Six spin-½ bosons on Haldane's sphere at 2l = 6 with Coulomb repulsion, total spin 0

N = 6 spin-½ bosons share the 7 orbitals of one Landau level on a sphere, a finite shell with l = 3. That is one flux quantum below the value 2l = (3/2) N − 2 of Halperin's singlet ν = 2/3 state. With n_m the number of pairs of angular momentum 2l − m (spin triplets for even m, singlets otherwise), and Haldane's pseudopotentials V_m as coefficients,
H = 1.0196 n₀ + 0.5302 n₁ + 0.4149 n₂ + 0.3622 n₃ + 0.3336 n₄ + 0.3179 n₅ + 0.3109 n₆.
These are the rounded values for 1/r (in units of e²/εℓ) in the n = 0 Landau level, with r the chord in magnetic lengths ℓ and radius √3. There is no neutralizing background. Bound the lowest energy E with total spin S = 0.

Bounds are rounded outwards (lower ones down, upper ones up), and the certificate's constant down. Gaps come from the printed numbers.

The 7 numbers n_m ≥ 0 sum to 15, of which S(S + 1)/2 + 3N(N − 2)/8 = 9 are triplets. Spread evenly over the pair states they give 8.760, the mean energy of all 1,176 states with S = S_z = 0. The best S = 0 vector in 500 occupation states (40 ms) gives E ≤ 6.994. Gaps to the upper bound are given as shares of the 1.766 gained below that mean.

Minimizing ⟨H⟩ over mean n_m, under conditions that every state obeys, bounds E from below. The rank-k density multipole has the square G_k = 6 + 2 Σ R_k(m) n_m ≥ 0, where the 6j symbol in R_k(m) = 7(−1)^m{3 3 6−m; 3 3 k} makes it a polynomial in x = (6 − m)(7 − m)/24 − 1: R₁ = x, R₂ = (24 x² + x − 8)/15. The spin density gives G′_k = 18 + 2 (Σ_triplet − 3 Σ_singlet) R_k n_m ≥ 0.
With G₁ alone, the minimum 6.243 has n₁ = 2, n₂ = 9 and n₃ = 4, where R₁ ≈ 0.250, −0.167, −0.500 and G₁ = 0.
With G₁ and G₂ alone, the minimum 6.440 has n₁ = 4.5, n₂ = 7.5, n₅ = 1.5 and n₆ = 1.5, where R₂ ≈ −0.417, −0.500, 0.750, 1.000 and G₁ = G₂ = 0.
With G₁, …, G₃ alone, the minimum 6.445 has n₁ = 228/49, n₂ = 348/49, n₄ = 30/49, n₅ = 66/49 and n₆ = 9/7, where R₃ ≈ −0.500, 0.167, 0.167, −0.500, −1.000 and G₁ = G₂ = G₃ = 0.
Each row gives the bound, and the multipole that its minimum violates most (relative to its constant term), both from unrounded n_m.
conditions | E ≥ | gap | worst multipole | time
G_k, k ≤ 1 | 6.243 | 43% | G₂ = −6.0 | <1 ms
G_k, k ≤ 2 | 6.440 | 31% | G₃ = −0.50 | <1 ms
G_k, k ≤ 3 | 6.445 | 31% | all ≥ 0 | <1 ms
all G_k, G′_k | 6.445 | 31% | all ≥ 0 | 1 ms
Onsager's choice, subtracting the potential's own multipole expansion, gives 6.257 (gap 42%).

A rounded certificate for the full linear program subtracts
0.144 G₁ + 0.053 G₂ + 0.01 G₃
from H, leaving the constant −1.24200 and pair energies ≥ 0.51236. So E ≥ 15·0.51236 − 1.24200 ≥ 6.443. The best trial state's excess of 0.551 over that sits, by unrounded values, in n₀ (48%), G₁ (26%), G₂ (18%) and G₃ (7%), with the other 1% in smaller terms. The unrounded certificate, which isn't printed, proves the stronger 6.445.

In all, 6.445 ≤ E ≤ 6.994, with the lower bound from the unrounded certificate.

The mean n_m at each optimum, and the structure factor from all the unrounded n_m (uncertified):
m | x | spread evenly | linear program | best trial
0 | 0.75 | 4.18 | 0 | 1.08
1 | 0.25 | 3.14 | 4.65 | 4.39
2 | −0.17 | 2.89 | 7.10 | 4.66
3 | −0.50 | 2.00 | 0 | 1.01
4 | −0.75 | 1.61 | 0.61 | 2.75
5 | −0.92 | 0.86 | 1.35 | 0.61
6 | −1.00 | 0.32 | 1.29 | 0.51
G_k/6 for k = 1, …, 6, linear program: 0, 0, 0, 2.16, 1.27, 1.27.
Best trial: 0.17, 0.32, 0.64, 1.09, 1.40, 1.40.

The same conditions, spin by spin:
S | E ≥ | E ≤
0 | 6.445 | 6.994
1 | 6.446 | 6.929
2 | 6.561 | 7.109
3 | 6.848 | 7.219
No spin is excluded for the ground state. A Zeeman term −B S_z forces S = 3 when B > 0.658.